The ground-state spin of Cr₁₁ as a ring of 11 with third-neighbour bonds

All 11 sites are Cr³⁺ (s = 3/2). H = Σ J Sᵢ·Sⱼ over 22 bonds (model values, cm⁻¹):
J = 20 on 1–4, 1–9, 2–5, 2–10, 3–6, 3–11, 4–7, 5–8, 6–9, 7–10, 8–11
J = 10 on 1–2, 1–11, 2–3, 3–4, 4–5, 5–6, 6–7, 7–8, 8–9, 9–10, 10–11
Without diagonalizing, which total spin from 1/2 to 33/2 has the least energy E(S)? M is the total Sᶻ.

Bounds are rounded outwards (lower ones down, upper ones up). Differences and the percentage come from the printed bounds.

Lieb–Mattis fails on the loop 1–2–3–6–9–1, with its 5 antiferromagnetic bonds. A best collinear state turns 2, 4, 6, 8, 10 down and frustrates 1–9, 1–11, 2–10, 3–11, for an energy −742.5 + 2×157.5 = −427.5 and |M| = 3/2.

S(A) sums the spins on the sites A, and a ⊗ b → c gives the sizes of two spins and of their sum. In a coupled state Sᵢ acts as gᵢS(A) (projection theorem), with g = 1 at first. Joining A to B adds the energy K times the product S(A)·S(B), where K = Σ J gᵢgⱼ over the bonds between them:
  Align S(1,3,10) to 9/2: g = 1/3.
  Align S(2,4,6) to 9/2: g = 1/3.
  Align S(7,9) to 3: g = 1/2.
  S(1,3,10) with S₁₁, 9/2 ⊗ 3/2 → 3: product (12 − 24.75 − 3.75)/2 = −8.25, K = 2×10×(1/3) + 20×(1/3) = 40/3, energy −110; g scales by (24.75 − 8.25)/12 = 11/8 and −3/8.
  S(2,4,6) with S₅, 9/2 ⊗ 3/2 → 3: product (12 − 24.75 − 3.75)/2 = −8.25, K = 20×(1/3) + 2×10×(1/3) = 40/3, energy −110; g scales by (24.75 − 8.25)/12 = 11/8 and −3/8.
  S(1,3,10,11) with S(2,4,5,6), 3 ⊗ 3 → 2: product (6 − 12 − 12)/2 = −9, K = 3×10×(11/24)×(11/24) + 3×20×(11/24)×(11/24) = 605/32, energy −5445/32; g scales by 1/2 and 1/2.
  S(1…6,10,11) with S₈, 2 ⊗ 3/2 → 7/2: product (15.75 − 6 − 3.75)/2 = 3, K = 2×20×(−3/16) = −7.5, energy −22.5; g scales by (6 + 3)/15.75 = 4/7 and 3/7.
  S(1…6,8,10,11) with S(7,9), 7/2 ⊗ 3 → 1/2: product (0.75 − 15.75 − 12)/2 = −13.5, K = 4×20×(11/84)×(1/2) + 2×10×(11/84)×(1/2) + 2×10×(3/7)×(1/2) = 65/6, energy −146.25.
So min E ≤ −2×110 − 5445/32 − 22.5 − 146.25 = −17885/32, with S = 1/2. A matrix-product state certifies E(1/2) ≤ −677.27. Any sector with a lower bound above that is out.

Split H − 100M into solvable pieces and their symmetry images, whose minima add up to a lower bound. M′ is a piece's own M:
  10 S₁·S₄ − 20M′ is least at 3/2 ⊗ 3/2 → 1: 10×(−2.75) − 20×1 = −47.5; likewise S₁·S₉, S₂·S₅, S₂·S₁₀, S₃·S₆, S₃·S₁₁, S₄·S₇, S₅·S₈, S₆·S₉, S₇·S₁₀ and S₈·S₁₁
  5 S(1,3)·S(4,11) − 15M′ is least at 3 ⊗ 3 → 2: 5×(−9) − 15×2 = −75 [11 images]
Bonds in several pieces get their full J: 2×5 = 10 on 1–2; 10 + 2×5 = 20 on 1–4 (and bonds equivalent by symmetry). The pieces' fields total 2×20 + 4×15 = 100 on every site. The sum is −11×47.5 − 11×75 = −1347.5, so at M = S, E(S) ≥ −1347.5 + 100S. That reaches −677.27 at S ≈ 6.70, and excludes S ≥ 15/2.

A moment bound minimizes ⟨H⟩ requiring only ⟨O†O⟩ ≥ 0 for spin polynomials O of a given degree (at degree 3, scalars and vectors on connected sites), and that S² acts as S(S+1) in the moments used. Optimality adds two facts about a sector's lowest state: ⟨[H, Sᵢ·Sⱼ×Sₖ]⟩ = 0, and ⟨[O, [H, O]]⟩ ≥ 0 for O = Σ c Sᵢ·Sⱼ. Certified bounds on E(S) (costs are for S = 1/2), with a dash where one wasn't run:
S | multiplets | degree 1 (5 moments, <0.1 s) ≥ | degree 2 (95, 0.1 s) ≥ | + optimality (95, 0.2 s) ≥ | + degree 3 (843, 2 s) ≥ | trial ≤
1/2 | 29,150 | −932.46 | −696.10 | −692.85 | −679.22 | −677.27
3/2 | 52,844 | −918.09 | −682.12 | −678.73 | −665.57 | −660.15
5/2 | 67,232 | −894.14 | −658.27 | – | – | –
7/2 | 71,060 | −860.61 | −624.53 | – | – | –
9/2 | 65,680 | −817.50 | −580.76 | – | – | –
11/2 | 54,220 | −764.81 | −526.75 | – | – | –
13/2 | 40,348 | −702.53 | −462.35 | – | – | –
The spins not listed are already excluded.

Degree 1 removes none; degree 2 removes S = 5/2 to 13/2; optimality removes none; degree 3 removes S = 3/2. E(1/2) is enclosed to 1.95 cm⁻¹ (0.29% of 677.27). So the ground state has S = 1/2, and not the collinear 3/2. The lowest level of another spin lies between −665.57 + 677.27 = 11.7 and −660.15 + 679.22 = 19.07 cm⁻¹ higher.

Uncertified, symmetrized ⟨Sᵢ·Sⱼ⟩ at S = 1/2 in the last relaxation (trial state in brackets), for one bond of each symmetry class: −2.30 (−2.32) on 1–2, −1.94 (−1.92) on 1–4.